Magnetization steps of spins 1/2 on a polyhedron of 6 triangles and 6 quadrilaterals

All 11 sites have spin s = 1/2. H = Σ J Sᵢ·Sⱼ over 21 bonds:
J = 1 on the path 1–2–…–11, 1–4, 1–10, 2–11, 3–8, 4–7, 4–8, 4–10, 5–10, 6–9, 8–10, 8–11
Bound the lowest energy E(S) of each total spin. With M the total Sᶻ, which M are provably the ground state's in H − hM?

Bounds on E(S) are rounded outwards (lower ones down, upper ones up), and the largest ε is rounded up. Gaps, steps and percentages come from the printed numbers.

The polarized state has E(11/2) = 21×0.25 = 5.25. A magnon Σ uᵢS⁻ᵢ lowers this by ε if εuᵢ = Σⱼ J sⱼ(uᵢ − uⱼ). Here Σⱼ J sⱼ is 1.5 on {1,2,3,5,6,7,9,11} and 3 on {4,8,10}, which leads to ε(ε − 3/2)²(ε² − 3ε + 3/2)(ε² − 5ε + 19/4)²(ε² − 5ε + 11/2) = 0. The largest ε is the top root of ε² − 5ε + 19/4, just under 3.7248 (2-fold). Magnons are bosons whose hard cores and SᶻSᶻ repulsion (J > 0) only raise the energy, so E(11/2 − k) ≥ 5.25 − 3.7248k, and ε is the saturation field.

For S = 5/2, split H − (12/7)M into solvable pieces and their symmetry images, whose minima add up to a lower bound. S(A) sums the spins on the sites A, and a ⊗ b → c gives the sizes of two spins and of their sum. M′ is a piece's own M:
  (1/7) S₂·S(1,3) − (3/14)M′ is least at 1/2 ⊗ 1 → 1/2: (1/7)×(−1) − (3/14)×(1/2) = −1/4; likewise S₂·S(1,11), S₂·S(3,11), S₆·S(5,7), S₆·S(5,9) and S₆·S(7,9)
  (1/7) S₄·S(1,3) − (3/14)M′ is least at 1/2 ⊗ 1 → 1/2: (1/7)×(−1) − (3/14)×(1/2) = −1/4; likewise S₄·S(5,7), S₈·S(3,11), S₈·S(7,9), S₁₀·S(1,11) and S₁₀·S(5,9)
  (1/4) S(1,4,10)² − (1/7)M′ is least at spin 1/2: (1/4)×(3/4) − (1/7)×(1/2) = 13/112; likewise S(3,4,8)², S(4,5,10)², S(4,7,8)², S(8,9,10)² and S(8,10,11)²
  (5/14) S(1,3)·S(2,4) − (5/14)M′ is least at 1 ⊗ 1 → 0: (5/14)×(−2) − (5/14)×0 = −5/7 [6 images]
Bonds in several pieces get their full J: 2×5/14 + 2×1/7 = 1 on 1–2; 1/2 + 5/14 + 1/7 = 1 on 1–4; 2×1/2 = 1 on 4–8 (and bonds equivalent by symmetry). The pieces' fields total 2×5/14 + 4×3/14 + 1/7 = 12/7 on 1, 3, 5, 7, 9, 11; 3×5/14 + 3×3/14 = 12/7 on 2, 6; 2×5/14 + 2×3/14 + 4×1/7 = 12/7 on 4, 8, 10. Subtract the squares' s(s+1) terms, 27/8. The sum is −6×1/4 − 6×1/4 + 6×13/112 − 6×5/7 − 27/8 = −279/28, so at M = S, E(S) ≥ −279/28 + (12/7)S.

A moment bound minimizes ⟨H⟩ requiring only ⟨O†O⟩ ≥ 0 for spin polynomials O of a given degree (at degree 3, scalars and vectors on connected sites), and that S² acts as S(S+1) in the moments used. From degree 2 it also uses two facts about a sector's lowest state: ⟨[H, Sᵢ·Sⱼ×Sₖ]⟩ = 0, and ⟨[O, [H, O]]⟩ ≥ 0 for O = Σ c Sᵢ·Sⱼ. At S = 5/2 the sizes are 10 (<0.1 s), 116 (0.1 s) and 489 (0.5 s) moments. Certified bounds on E(S), with the pieces retuned for each S:
S | multiplets | magnons ≥ | pieces ≥ | degree 1 ≥ | degree 2 ≥ | degree 3 ≥ | trial ≤
9/2 | 10 | 1.525 | 1.000 | −4.283 | 1.515 | 1.525 | 1.526
7/2 | 44 | −2.200 | −2.917 | −6.901 | −1.336 | −1.252 | −1.225
5/2 | 110 | −5.925 | −5.679 | −8.937 | −3.615 | −3.502 | −3.464
3/2 | 165 | −9.650 | −6.990 | −10.391 | −5.214 | −5.115 | −5.064
1/2 | 132 | −13.374 | −7.000 | −11.251 | −6.136 | −6.103 | −6.100

Relative to the spectrum's width, about 5.25 + 6.1 = 11.35, the worst gaps to the trial energies are 64% for magnons (at S = 1/2), 20% for pieces (at S = 5/2), 51% for degree 1 (at S = 9/2), 1.3% for degree 2 (at S = 5/2) and 0.45% for degree 3 (at S = 3/2).

M = S is lowest wherever its trial energy − hS is below the lower bound − hS′ of every other spin S′. That proves these steps below saturation:
  M = 1/2 between h = 0 and −5.115 + 6.1 = 0.985
  M = 3/2 between h = −5.064 + 6.103 = 1.039 and −3.502 + 5.064 = 1.562
  M = 5/2 between h = −3.464 + 5.115 = 1.651 and −1.252 + 3.464 = 2.212
  M = 7/2 between h = −1.225 + 3.502 = 2.277 and 1.525 + 1.225 = 2.75
  M = 9/2 between h = 1.526 + 1.252 = 2.778 and 5.25 − 1.526 = 3.724
The widest of these, at 1/11 of the full M, spans 26% of the saturation field.